O(3) quantum rotors on the square lattice

Each site of the infinite square lattice has a unit vector n with 3 components, whose squared angular momentum L² has levels l(l + 1). A site has 4 neighbours.
H = ½ Σ L_i² − 4 Σ_⟨ij⟩ n_i·n_j.
Bound the ground-state energy per site, e.

Bounds are rounded outwards (lower ones down, upper ones up). Gaps come from the printed bounds.

Write the coupling as −8n·γn, where the matrix γ has 1/4 on bonds. Then −1 ≤ γ ≤ 1, and dropping L² gives e ≥ −8. Next give each bond the share |γ_ij| of its ends' kinetic energy. Its ground state is rotation invariant, and there it is |γ_ij| times the pendulum L² − 16 cos θ, with cos θ = n_i·n_j, which is tridiagonal on the zonal harmonics C_l, since cos θ C_l = ((l + 1)C_(l+1) + l C_(l−1))/(2l + 1). Its off-diagonal entries are negative, so putting any positive numbers in place of the C_l bounds it by the least ratio of a row's value to its C_l. Successive ratios C_l/C_(l−1) = 0.679, 0.469, 0.333, 0.247, 0.227, 1, 1, … give at least −10.87. The shares add up to ½ per site, so e ≥ −5.435.

Completing a square gives L_i² ≥ div F_i − F_i² for any tangent field F_i. For a matrix B = b(γ), let F_i be the part of (Bn)_i tangent to the sphere, and s = n_i·(Bn)_i. Then L_i² ≥ 2(B_ii − s) + s² − (Bn)_i², and s² − 2s ≥ −1. What is left of H is a quadratic form in unit vectors, which its extreme eigenvalue bounds, so
e ≥ tr b − 1/2 − ½ max(b² + 16γ),
with the trace taken per site and the maximum over −1 ≤ γ ≤ 1. Closed walks give tr γ² = 4/4² = 1/4, tr γ⁴ = 36/4⁴ and tr γ⁶ = 400/4⁶, while tr γ = tr γ³ = tr γ⁵ = 0.
b = 3.11 − 2.57γ has tr b = 3.11 and b² + 16γ = 9.6721 + 0.0146γ + 6.6049γ² ≤ 16.292, so e ≥ −5.536.
b = 3.95 − 2.43γ − 1.27γ² has tr b = 3.6325 and b² + 16γ = 15.6025 − 3.197γ − 4.1281γ² + 6.1722γ³ + 1.6129γ⁴ ≤ 16.063, so e ≥ −4.899.
b = 4 − 2γ − 1.1γ² − 0.75γ³ has tr b = 3.725 and b² + 16γ = 16 − 4.8γ² − 1.6γ³ + 4.21γ⁴ + 1.65γ⁵ + 0.5625γ⁶ ≤ 16.023, so e ≥ −4.787.
The spherical model's b = √(16 − 16γ) has tr b ≥ 3.8322 by Gauss quadrature, so e ≥ −4.668, which is the spin-wave energy less 1/2.

From above, independent rotors with |ψ|² = exp(κ cos θ) have ⟨cos θ⟩ = m(κ) = coth κ − 1/κ and energy ¼κm − 8m². At κ = 7.5, m = 0.86667 and e ≤ −4.383. The bound from a Jastrow state, |ψ|² = exp(−0.35 × potential energy), is only −1.355.

The table collects the lower bounds, by the degree of b. Gaps to −4.383 are relative to the best trial state's zero-point energy, −4.383 + 8 = 3.617.
method | e ≥ | gap | seconds
single bonds | −5.435 | 29% | –
degree 1 | −5.536 | 32% | 0.007
degree 2 | −4.899 | 14% | 0.009
degree 3 | −4.787 | 11% | 0.01
degree 5 | −4.708 | 9.0% | 0.02
degree 8 | −4.681 | 8.2% | 0.07
square root | −4.668 | 7.9% | 0.08
So −4.668 ≤ e ≤ −4.383. Second-order perturbation theory gives −(2 × 16)/6 ≈ −5.333, below the proved floor. Spin waves give −8 + 3.832 ≈ −4.17, above a trial state.
The structure factor S(k) averages to n² = 1 over the zone. For k ≠ 0, reflection positivity caps each component's susceptibility at 1/ε, with ε = 16(1 − γ(k)), and its double commutator with H is 2/3. So S(k) ≤ ½√(6/ε), whose average is at most ½√6 × 0.322. The rest, at least 0.60, must sit at k = 0, which proves long-range order.

With the coupling scaled, and the better lower bound's gap relative to the size of the upper bound:
factor | e ≥ (bonds) | e ≥ (square root) | e ≤ | state | gap
1/8 | −0.279 | −0.146 | −0.069 | Jastrow | 112%
1/4 | −0.855 | −0.584 | −0.401 | product | 46%
1/2 | −2.262 | −1.791 | −1.560 | product | 15%
2 | −12.26 | −11.09 | −10.72 | product | 3.5%
4 | −26.62 | −24.84 | −24.37 | product | 1.9%
16 | −117.00 | −113.18 | −112.37 | product | 0.72%